The magnetization curve of the spin-(½, 3/2) Ising–Heisenberg comb with single-ion anisotropy

Each cell n ∈ ℤ has spins aₙ and bₙ of lengths ½ and 3/2 (ħ = 1), and

H = H₀ − h Sᶻ_total, with H₀ = Σₙ [aᶻₙaᶻₙ₊₁ + aₙ·bₙ + 0.25 (bᶻₙ)²].

Bound M, the ground state's Sᶻ per cell, for h ≥ 0.

Bounds on energies, M and h are rounded outwards (lower ones down, upper ones up). Widths come from the printed bounds.

Let e(h) be the ground-state energy per cell. At h = 1.75, the translates of

K = 0.55 aᶻ₁aᶻ₂ + 0.45 aᶻ₂aᶻ₃ + 0.15 a₁·b₁ + 0.85 a₂·b₂ + 0.35 (bᶻ₁)² − 0.1 (bᶻ₂)² − 0.15 aᶻ₁ − 1.65 aᶻ₂ + 0.05 aᶻ₃ − 0.8 bᶻ₁ − 0.95 bᶻ₂

add up to H. The lowest sectors of K begin at −2.361 for total Sᶻ = ½ (26 states), −2.598 for 3/2 (20), −(190 + 3√37)/80 ≈ −2.6031 for 5/2 (12) and −2.4875 for 7/2 (5). So e(1.75) ≥ −2.604.

Below, L ≤ e comes in the same way from clusters of up to seven spins, with the best added operator that cancels between translates. These are separate certificates, which are not printed, and L(1.75) = −2.59325 improves on the bound from K. A matrix-product state with ⟨H₀⟩ ≤ ε and magnetization m (both rounded safely) gives e ≤ U = ε − hm, rounded up. Reversing all spins shows that M ≥ 0 for h > 0. A ground state at h is a trial state at h′, so (h′ − h)M ≤ U(h) − L(h′), and the best h′ on each side gives the last column. A cluster certificate proves M = 2 for h > 2.896.

h | ε | m | U | L | proved M
0 | −1.20318 | 0 | −1.20318 | −1.20349 | within ±0.0013
0.25 | −1.20318 | 0 | −1.20318 | −1.20349 | 0 to 0.57
0.5 | −0.84288 | 1 | −1.34288 | −1.34325 | 0.55 to 1.01
0.75 | −0.84288 | 1 | −1.59288 | −1.59325 | 0.9985 to 1.0004
1 | −0.84288 | 1 | −1.84288 | −1.84325 | 0.9992 to 1.0005
1.25 | −0.84288 | 1 | −2.09288 | −2.09325 | 0.9995 to 1.0008
1.5 | −0.84288 | 1 | −2.34288 | −2.34325 | 0.9996 to 1.0015
1.75 | −0.84288 | 1 | −2.59288 | −2.59325 | 0.99 to 1.17
2 | 0.11468 | 1.5 | −2.88532 | −2.88533 | 1.16 to 1.51
2.25 | 0.11468 | 1.5 | −3.26032 | −3.26033 | 1.49996 to 1.50002
2.5 | 0.11468 | 1.5 | −3.63532 | −3.63533 | 1.49998 to 1.50004
2.75 | 0.11468 | 1.5 | −4.01032 | −4.01033 | 1.49 to 1.71
3 | 1.5625 | 2 | −4.4375 | −4.4375 | 2

The trial energy −1.20318 exceeds L(0.25) by at most 0.00031, so M ≤ 0.00031/(0.25 − h) below 0.25. For 0 < h ≤ 0.1875, this keeps M within 0 to 0.0050. The trial state at h = 0 has, averaged over n, ⟨aᶻₙaᶻₙ₊₁⟩ = −0.032, ⟨aₙ·bₙ⟩ = −1.234 and ⟨(bᶻₙ)²⟩ = 0.250.

The trial energy −0.84288 − h exceeds L(0.5) by at most 0.00037 and L(1.75) by at most 0.00037, so 1 − 0.00037/(h − 0.5) ≤ M ≤ 1 + 0.00037/(1.75 − h) in between. For 0.8125 ≤ h ≤ 1.4375, this keeps M within 0.9988 to 1.0012, where 1 is 1/2 of saturation. The trial state at h = 0.5 has, averaged over n, ⟨aᶻₙ⟩ = −0.085, ⟨bᶻₙ⟩ = 1.085, ⟨aᶻₙaᶻₙ₊₁⟩ = −0.026, ⟨aₙ·bₙ⟩ = −1.171 and ⟨(bᶻₙ)²⟩ = 1.419.

The trial energy 0.11468 − 1.5h exceeds L(2) by at most 0.00001 and L(2.75) by at most 0.00001, so 1.5 − 0.00001/(h − 2) ≤ M ≤ 1.5 + 0.00001/(2.75 − h) in between. For 2.1875 ≤ h ≤ 2.5625, this keeps M within 1.49994 to 1.50006, where 3/2 is 3/4 of saturation. The trial state at h = 2 has, averaged over n, ⟨aᶻₙ⟩ = 0.086, ⟨bᶻₙ⟩ = 1.414, ⟨aᶻₙaᶻₙ₊₁⟩ = −0.164, ⟨aₙ·bₙ⟩ = −0.241 and ⟨(bᶻₙ)²⟩ = 2.077.

At h = 1.25, the rows 0.5 and 1.75 give (−1.34325 + 2.09288)/0.75 ≤ M ≤ (−2.09288 + 2.59325)/0.5. That interval depends on the cluster (a run of sites in the order a₁, b₁, a₂, …) as follows. The row a₁…a₃ beats the −2.604 of K on the same cluster, because K has only simple weights and no other added operator.

best of up to three clusters of each length, by the sum of both L | L(0.5) | L(1.75) | M(1.25) | width, as a part of saturation | time
a₁b₁a₂ | −1.359 | −2.609 | 0.978 to 1.033 | 2.8% | 0.05 s
a₁…b₂ | −1.359 | −2.609 | 0.978 to 1.033 | 2.8% | 0.09 s
a₁…a₃ | −1.3451 | −2.5951 | 0.9970 to 1.0045 | 0.38% | 0.2 s
b₁…a₄ | −1.3445 | −2.5945 | 0.9978 to 1.0033 | 0.28% | 0.8 s
first table (up to 7 spins) | −1.34325 | −2.59325 | 0.9995 to 1.0008 | 0.065% | 4 s

The rounded table can't prove an exactly flat plateau, but it limits how wide one can be. A state of magnetization M has ⟨H₀⟩ ≥ L + hM for every row of the first table. To be a ground state it must lie at or below every trial energy, which is possible only between the fields listed here for chosen values of M, and in any case not beyond the saturation bound 2.896.

M | ⟨H₀⟩ ≥ | lowest h | highest h
0 | −1.20349 | 0 | (−0.84288 + 1.20349)/1 ≤ 0.37
1 | −0.84325 | (−0.84325 + 1.20318)/1 ≥ 0.35 | (0.11468 + 0.84325)/(1.5 − 1) ≤ 1.92
3/2 | 0.11467 | (0.11467 + 0.84288)/(1.5 − 1) ≥ 1.91 | (1.5625 − 0.11467)/(2 − 1.5) ≤ 2.90